Quantum bond vibrations in a C₁₆H₁₆ skeleton with one eight-membered ring

In a Su–Schrieffer–Heeger model without Coulomb terms, 16 π electrons in all, each of spin ½, move on 16 carbon atoms, bonded along 1–2–3–4–5–6–7–8–9–10–11–12–5, 9–13–14–15–16. The one-electron matrix h has −t on each of the 16 bonds, and each t is the coordinate of its own untruncated oscillator, with the potential (t − 1)²/κ and the quantum ω. In units of an unstrained bond's hopping, κ = 0.5 and ω = 0.05. Enclose the ground energy E, counted from the free oscillators' zero-point energy.

Bounds are rounded outwards (lower ones down, upper ones up), and both terms of a bond's energy are rounded so as to lower it. The tables' gaps come from the printed numbers.

At t = 1, det(x + h) = x²(x² − 2)²(x⁴ − 4x² + 1)(x⁶ − 8x⁴ + 17x² − 8). The occupied Hückel levels are −2.194, −1.932, −1.590, −1.414, −1.414, −0.811, −0.518, 0, which give −19.746. A Lewis structure that doubles 1–2, 3–4, 5–12, 6–7, 8–9, 10–11, 13–14, 15–16, at t = 1.5, gives E ≤ −8·2.5 = −20.

At any geometry the electrons' energy is at least −tr|X|, with X = h − μ, and tr|X| ≤ tr(A + XA⁻¹X)/2 for every matrix A > 0. That is quadratic in the t's, so H lies above a set of softened harmonic oscillators. For μ = 0 and a diagonal A, each atom adds −A/2. A bond gains −ct², with c the mean of 1/A on its two atoms, and its ground energy is −c/(1 − κc) + (ω/2)(√(1 − κc) − 1).
A = 1.9, as in McClelland's bound, gives E ≥ −16·0.95 − 16(0.7143 + 0.0036) = −26.6864. Better, take A = 1.4 on the two atoms with one bond, 1.9 on the twelve atoms with two bonds and 2.3 on the two atoms with three bonds:
two bonds of type 1–2: c = 165/266, 1 − κc = 367/532, energy −0.8992 − 0.0043
eight bonds of type 2–2: c = 10/19, 1 − κc = 14/19, energy −0.7143 − 0.0036
six bonds of type 2–3: c = 210/437, 1 − κc = 332/437, energy −0.6326 − 0.0033
So E ≥ −(2·1.4 + 12·1.9 + 2·2.3)/2 − 2·0.9035 − 8·0.7179 − 6·0.6359 = −26.4656.

From above, relaxing the bonds to t = 1 + κp, with p the bond order, moves the levels to −2.82, −2.49, −2.12, −1.86, −1.86, −1.15, −0.79, −0.19, at an elastic cost of 3.447. From the unrounded levels, that determinant gives E ≤ −23.109, and mixing in states with one phonon and one electron–hole pair gives E ≤ −23.129 (20 ms). The unrounded levels' HOMO–LUMO gap goes from 0 to 0.371. The tables give upper minus lower bound relative to the upper bound's gain over Hückel, here 3.383. The choice A = |X|, with μ at the Fermi level, makes the inequality exact at one geometry. At the relaxed one its diagonal is 1.30, 1.82, 1.66, 1.69, 1.98, 1.59, 1.70, 1.54, 1.98, 1.59, 1.70, 1.54, 1.69, 1.66, 1.82, 1.30. The first two rows are worked above, and the last bound is a separate certificate with a full matrix A.
A | E ≥ | gap
a number | −26.6864 | 105%
by number of bonds | −26.4656 | 99%
|X| with every t ≈ 1.31 | no bound: A is singular | undefined
|X| at the relaxed geometry | no bound: the oscillators are unstable | undefined
optimized (30 ms) | −23.308 | 5.3%

The optimized A leaves frequencies of 0.07, 0.31, 0.36, 0.57, 0.59, 0.59, 0.63, 0.64, 0.67, 0.79, 0.81, 0.82, 0.84, 0.86, 0.86, 0.88 times ω. Against the determinant it loses 0.199, 28% of that in the potential's minimum and 72% in zero-point energy, while the phonon admixture gains 0.020. Uncertified:
bonds | relaxed t | mean t in the lower bound
1–2, 15–16 | 1.45 | 1.44
2–3, 14–15 | 1.21 | 1.22
3–4, 13–14 | 1.41 | 1.39
4–5, 9–13 | 1.22 | 1.23
5–6, 9–10 | 1.15 | 1.27
5–12, 8–9 | 1.39 | 1.27
6–7, 10–11 | 1.43 | 1.31
7–8, 11–12 | 1.19 | 1.31

one change | range of relaxed t | E ≥, relaxed A | E ≥, optimized A | E ≤ | gap
ω = 0.03 | as above | unstable | −23.250 | −23.121 | 3.8%
ω = 0.3 | as above | unstable | −23.913 | −23.217 | 20%
ω = 0.5 | as above | unstable | −24.307 | −23.274 | 29%
ω = 1 | as above | unstable | −25.165 | −23.386 | 49%
κ = 0.1 | 1.03 to 1.09 | unstable | −20.502 | −20.410 | 14%
κ = 0.2 | 1.07 to 1.17 | unstable | −21.205 | −21.081 | 9.3%
κ = 0.3 | 1.10 to 1.26 | unstable | −21.903 | −21.758 | 7.2%
κ = 1.2 | 1.30 to 2.13 | unstable | −28.358 | −28.104 | 3.0%
κ = 1.5 | 1.36 to 2.43 | unstable | −30.575 | −30.302 | 2.6%